A bulk exciton with Rashba coupling in both bands

In effective atomic units, H = ½p² + ½(σ_xp_y − σ_yp_x) + 0.4(τ_xp_y − τ_yp_x) − 1/r describes the relative motion at zero total momentum, with Pauli matrices σ and τ for the two carriers and no exchange. Enclose E, the lowest level with J_z = L_z + (σ_z + τ_z)/2 = 1 and even parity in z, in the 3D continuum.

Bounds are rounded outwards (lower ones down, upper ones up). Gaps and percentages come from the printed numbers.

Without the attraction, H₀ has the lowest band ½p² − √((0.9p_y)² + (0.9p_x)²). Its minimum is at |p| = 0.9, where the energy is E₀ = −0.9²/2 = −0.405.

Absorbing the coupling into a matrix gauge field costs at most (0.81 + 0.81)/2, so the diamagnetic inequality gives E ≥ −0.5 − 0.81 = −1.31. Giving 0.26p² to the attraction puts its lowest level in this sector, n = 1, at −0.5/0.52. Then the band of H₀ − 0.26p² starts at −0.9²/0.96 = −0.84375. Together, E ≥ −1.8053. From above, the trial function e^(−λr) with nℓ, m, spin = 1s, 0, ↑↑ has ⟨H⟩ = 0.5λ² − λ, and λ = 1 gives E ≤ −0.5.

To prove E ≥ ε, show that H − ε has no negative eigenvalue. For a share t of the kinetic energy, write H − ε = [t(p² + λ²)/2 − 1/r] + W. The bracket is diagonal in the Sturmians, which are Coulomb functions with the common exponent λ and ⟨1/r⟩ = 1. Its entries are tλn − 1, with n = radial nodes + ℓ + 1, so only the first few are negative. If W ≥ 0, then W ≥ WP(PWP)⁻¹PW for any projector P (Aronszajn), and with P on a few Sturmians that leaves a finite matrix. For one function φ, with w = ⟨s, Wφ⟩ on each Sturmian s, the determinant changes sign, so that one negative eigenvalue is lifted, if ⟨φ, Wφ⟩ + Σw²/(tλn − 1) < 0. Sturmians left out of a table have w = 0.

Take t = 0.43, λ = 1.5 and ε = −1.21. Then the band of H₀ − 0.215p² starts at −0.9²/1.14 = −27/38. That is at least ε + tλ²/2 = −0.72625, so W ≥ 0. For the single Sturmian φ with nℓ, m, spin = 1s, 0, ↑↑,
  Wφ = [0.855/r + 0.085 + ½(σ_xp_y − σ_yp_x) + 0.4(τ_xp_y − τ_yp_x)]φ.
The table has each operator's element between s and φ at λ = 1. By scaling, w is their sum with the weights 0.085/1.5 ≈ 0.056667, 0.5 and 0.4, plus 0.855 for s = φ.
s (nℓ, m, spin) | overlap | σ_xp_y − σ_yp_x | τ_xp_y − τ_yp_x | w | tλn − 1 | w²/(tλn − 1)
1s, 0, ↑↑ | 1 | 0 | 0 | 0.9117 | −0.355 | −2.341
2s, 0, ↑↑ | −√2/2 | 0 | 0 | −0.04007 | 0.29 | 0.0055
2p, 1, ↑↓ | 0 | 0 | −1 | −0.4000 | 0.29 | 0.5517
2p, 1, ↓↑ | 0 | −1 | 0 | −0.5000 | 0.29 | 0.8621
The last column and ⟨φ, Wφ⟩ = 0.9117 add up to −0.010 < 0. That lifts the bracket's only negative entry, so E ≥ −1.21.

A mixture φ = Σ c·s does better, at t = 0.41, λ = 1.3 and ε = −1.049. Then the band of H₀ − 0.205p² starts at −0.9²/1.18 = −81/118. That covers ε + tλ²/2 = −0.70255. With ⟨X⟩ for ⟨s, Xφ⟩ at λ = 1.3,
  w = ⟨s, Wφ⟩ = 0.767·n·c + 0.204⟨1⟩ + 0.5⟨σ_xp_y − σ_yp_x⟩ + 0.4⟨τ_xp_y − τ_yp_x⟩.
s (nℓ, m, spin) | c | ⟨1⟩ | ⟨σ_xp_y − σ_yp_x⟩ | ⟨τ_xp_y − τ_yp_x⟩ | w | tλn − 1 | w²/(tλn − 1)
1s, 0, ↑↑ | 20 | 14.841 | −5.0000 | −4.0000 | 14.268 | −0.467 | −435.92
2s, 0, ↑↑ | 1 | −9.3401 | 0 | 0 | −0.37138 | 0.066 | 2.09
2p, 1, ↑↓ | 4 | 6.1538 | 0 | −20.000 | −0.60862 | 0.066 | 5.6124
2p, 1, ↓↑ | 5 | 7.6923 | −20.000 | 0 | −0.76077 | 0.066 | 8.7693
3s, 0, ↑↑ | 0 | −0.94211 | 2.8868 | 2.3094 | 2.1750 | 0.599 | 7.8975
3p, 1, ↑↓ | 0 | −3.0769 | 0 | −1.4142 | −1.1934 | 0.599 | 2.38
3p, 1, ↓↑ | 0 | −3.8462 | −1.4142 | 0 | −1.4917 | 0.599 | 3.7148
3d, 2, ↓↓ | 0 | 0 | −8.0000 | −10.000 | −8.0000 | 0.599 | 106.84
3d, 0, ↑↑ | 0 | 0 | −4.0825 | −3.2660 | −3.3477 | 0.599 | 18.710
Here Σ cw = 278.8 and the last column sums to −279.9. Their total is negative, so E ≥ −1.049.

Now P takes all Sturmians with n ≤ N. The upper bound is Rayleigh–Ritz's in the same shells, with its own λ, and both are checked in interval arithmetic.
N | functions | λ | t | lower | upper | gap/binding | seconds, given λ
1 | 1 | 1.5 | 0.43 | −1.21 | −0.50 | 1.3 | 0.007
2 | 4 | 1.4 | 0.385 | −1.037 | −0.80 | 0.42 | 0.009
3 | 9 | 1.4 | 0.356 | −0.980 | −0.940 | 0.072 | 0.009
5 | 25 | 1.4 | 0.349 | −0.96420 | −0.96266 | 0.0028 | 0.01
7 | 49 | 1.4 | 0.348 | −0.963646 | −0.963595 | 9.1e-5 | 0.02
10 | 100 | 1.4 | 0.348 | −0.96362837 | −0.96362812 | 4.5e-7 | 0.03
The binding energy obeys 0.55862812 ≤ E₀ − E ≤ 0.55862837, and relative gaps use its lower end. The earlier lower bounds fall short of the best upper one by 62% (diamagnetic inequality), 151% (shared kinetic energy), 44% (one-function projection) and 15% (mixture).

Perturbation theory from −1/2 adds −0.41 (ℓ = 1) at second order. Its total, −0.9100, is above the best upper bound by 9.6% of the binding energy.

Keeping only the lowest angular momenta, at N = 7 and the same λ, with t searched afresh:
max ℓ | its weight in ψ at N = 10 (uncertified) | lower | upper
0 | 0.4918 | −1.21 | −0.49
1 | 0.3624 | −1.039 | −0.81
2 | 0.1289 | −0.978 | −0.949
3 | 0.0135 | −0.9661 | −0.9602
4 | 0.0030 | −0.96399 | −0.96313

The best Ritz function's moments (uncertified), with the first trial's in brackets, are ⟨1/r⟩ ≈ 0.983 (1.00), ⟨r⟩ ≈ 1.50 (1.50), ⟨σ_xp_y − σ_yp_x⟩ ≈ −1.06 (0), ⟨τ_xp_y − τ_yp_x⟩ ≈ −1.03 (0), ⟨σ_z⟩ ≈ 0.386 (1.00) and ⟨σ·τ⟩ ≈ 0.998 (1.00).

Other levels, bounded the same way:
sector | level | lower | upper | level − E ≥ | ≤
J_z = 0, even mirror parity, even in z | 1 | −1.10242 | −1.10239 | −0.13880 | −0.13876
J_z = 0, odd mirror parity, even in z | 1 | −0.50991 | −0.50990 | 0.45371 | 0.45373
J_z = 2, even in z | 1 | −0.68569 | −0.68566 | 0.27793 | 0.27797

The sector's lowest level of H + g(σ_xp_y − σ_yp_x) is concave in g, and its slope is the mean ⟨σ_xp_y − σ_yp_x⟩. So the chords between lower bounds at ±g and E ≤ −0.96362812 enclose that mean.
g | lower at g | lower at −g | mean ≥ | ≤
0.1 | −1.07553639 | −0.86349088 | −1.12 | −1.00
0.01 | −0.97431000 | −0.95306383 | −1.069 | −1.056
0.002 | −0.96575539 | −0.96150608 | −1.0637 | −1.0610